W²⁷⁺ with a weaker or stronger exclusion principle

W²⁷⁺ (silver-like tungsten) has 47 electrons and a fixed nucleus, with H = Σᵢ(−½∇ᵢ² − 74/rᵢ) + W (continuum, nonrelativistic, atomic units), where W sums 1/rᵢⱼ over 1081 pairs. Suppose that the electrons were fermions with g spin states: g = 2 is the real case, and g = 47 has the same lowest energy as bosons. Bound the lowest energy E(g) for g = 1, 2, 3, 8, 12 and 47.

Bounds on energies and on their ratios are rounded outwards (lower ones down, upper ones up). Gaps and percentages come from the printed numbers.

Without W, shell n holds gn² particles at −2738/n²:

g | shell populations | Σ 1/(2n²) | E(g) ≥
1 | 1, 4, 9, 16, 17 | 117/50 | −12814
2 | 2, 8, 18, 19 | 115/32 | −19680
3 | 3, 12, 27, 5 | 149/32 | −25498
8 | 8, 32, 7 | 151/18 | −45938
12 | 12, 35 | 83/8 | −56814
47 | 47 | 47/2 | −128686

Smearing the 47 electrons to Gaussians of width s lowers their repulsion, and their difference from a screening charge (charges q shaped like exp(−r²/a²)) has a positive Coulomb energy. Dropping that square gives Onsager's inequality W ≥ Σᵢu(rᵢ) − D, with u(r) = maxₛ[Σq erf(r/√(a² + s²))/r − 1/(√(2π)s)] and D = ΣΣqq′/√(π(a² + a′²)). That leaves independent electrons, whose lowest levels we add up. This holds for every g, with g(2l + 1) places in each level of −½∇² − 74/r + u.

For g = 1, (q, a) = (1.8, 0.032), (5.9, 0.091), (15.8, 0.23), (23.5, 0.58) gives D ≤ 2713.69 and, per electron, the lower bounds 1s −2516.45, 2s −498.73, 2p³ −491.09, 3s −161.41, 3p³ −156.91, 3d⁵ −148.02, 4s −65.15, 4p³ −62.69, 4d⁵ −57.88, 4f⁷ −51.06, 5s −31.90, 5p³ −30.63, 5d⁵ −28.18, 5f⁷ −24.82, 5g −20.89, so E(1) ≥ −7220.05 − 2713.69 ≥ −9934. Hartree–Fock for 1s 2s 2p³ 3s 3p³ 3d⁵ 4s 4p³ 4d⁵ 4f⁷ 5s 5p³ 5d⁵ 5f⁷ 5g gives E(1) ≤ −9814.

For g = 2, (q, a) = (1.7, 0.02), (5.6, 0.056), (15.8, 0.14), (23.7, 0.38) gives D ≤ 4191.94 (the unrounded sum of self-energies near 57.6, 223, 711, 590 and cross terms near 181, 214, 119, 662, 390, 1043) and, per electron, the lower bounds 1s² −2402.10, 2s² −428.87, 2p⁶ −414.03, 3s² −126.69, 3p⁶ −119.62, 3d¹⁰ −106.11, 4s² −50.60, 4p⁶ −47.50, 4d¹⁰ −41.77, 4f −34.44, so E(2) ≥ −11016.66 − 4191.94 ≥ −15209. Hartree–Fock for [Kr] 4d¹⁰ 4f gives E(2) ≤ −14955.

For g = 3, (q, a) = (2.3, 0.017), (9.2, 0.057), (25.7, 0.17), (9.7, 0.38) gives D ≤ 5649.03 and, per electron, the lower bounds 1s³ −2307.23, 2s³ −376.79, 2p⁹ −356.25, 3s³ −103.83, 3p⁹ −95.22, 3d¹⁵ −79.12, 4s³ −43.77, 4p² −40.49, so E(3) ≥ −13825.87 − 5649.03 ≥ −19475. Hartree–Fock for 1s³ 2s³ 2p⁹ 3s³ 3p⁹ 3d¹⁵ 4s³ 4p² gives E(3) ≤ −19096.

For g = 8, (q, a) = (3.6, 0.012), (5.2, 0.029), (27, 0.077), (11.1, 0.22) gives D ≤ 10758.17 and, per electron, the lower bounds 1s⁸ −1998.07, 2s⁸ −257.77, 2p²⁴ −218.96, 3s⁷ −76.35, so E(8) ≥ −23836.21 − 10758.17 ≥ −34595. Hartree–Fock for 1s⁸ 2s⁸ 2p²⁴ 3s⁷ gives E(8) ≤ −33724.

For g = 12, (q, a) = (2.7, 0.0097), (7.9, 0.02), (21, 0.071), (15.3, 0.12) gives D ≤ 13422.81 and, per electron, the lower bounds 1s¹² −1860.66, 2s¹² −222.43, 2p²³ −180.33, so E(12) ≥ −29144.67 − 13422.81 ≥ −42568. Hartree–Fock for 1s¹² 2s¹² 2p²³ gives E(12) ≤ −41430.

For g = 47, (q, a) = (6, 0.0087), (25.5, 0.019), (15.4, 0.038) gives D ≤ 39159.79 (the unrounded sum of self-energies near 1651, 13653, 2490 and cross terms near 8262, 2675, 10430) and, per electron, the lower bounds 1s⁴⁷ −1032.83, so E(47) ≥ −48543.01 − 39159.79 ≥ −87703. Hartree–Fock for 1s⁴⁷ gives E(47) ≤ −84254. By hand, 47 copies of exp(−ζr) with ζ = 74 − 5 × 46/16 = 59.625 give −47ζ²/2 ≤ −83545.

Each gap, split by evaluating the steps in the determinant, against its exchange and self-interaction energy X (uncertified):

g | gap | gap/upper bound's size | smearing loss | dropped square | the rest | X | gap/X
1 | 120 | 1.2% | 44 | 75 | 1 | 214 | 0.56
2 | 254 | 1.7% | 112 | 140 | 2 | 269 | 0.94
3 | 379 | 2.0% | 170 | 206 | 3 | 313 | 1.2
8 | 871 | 2.6% | 382 | 482 | 7 | 437 | 2.0
12 | 1138 | 2.7% | 491 | 638 | 9 | 496 | 2.3
47 | 3449 | 4.1% | 1367 | 2050 | 32 | 844 | 4.1

Thomas–Fermi theory would make E proportional to g^(2/3), which ratios of the bounds can test.

g | (g/2)^(2/3) | E(g)/E(2), certified | that scaling is
1 | 0.630 | 0.645 to 0.665 | too small
3 | 1.310 | 1.255 to 1.303 | too large
8 | 2.520 | 2.217 to 2.314 | too large
12 | 3.302 | 2.724 to 2.847 | too large
47 | 8.204 | 5.539 to 5.865 | too large

So the exclusion principle costs W²⁷⁺ between 69045 and 72748 hartree.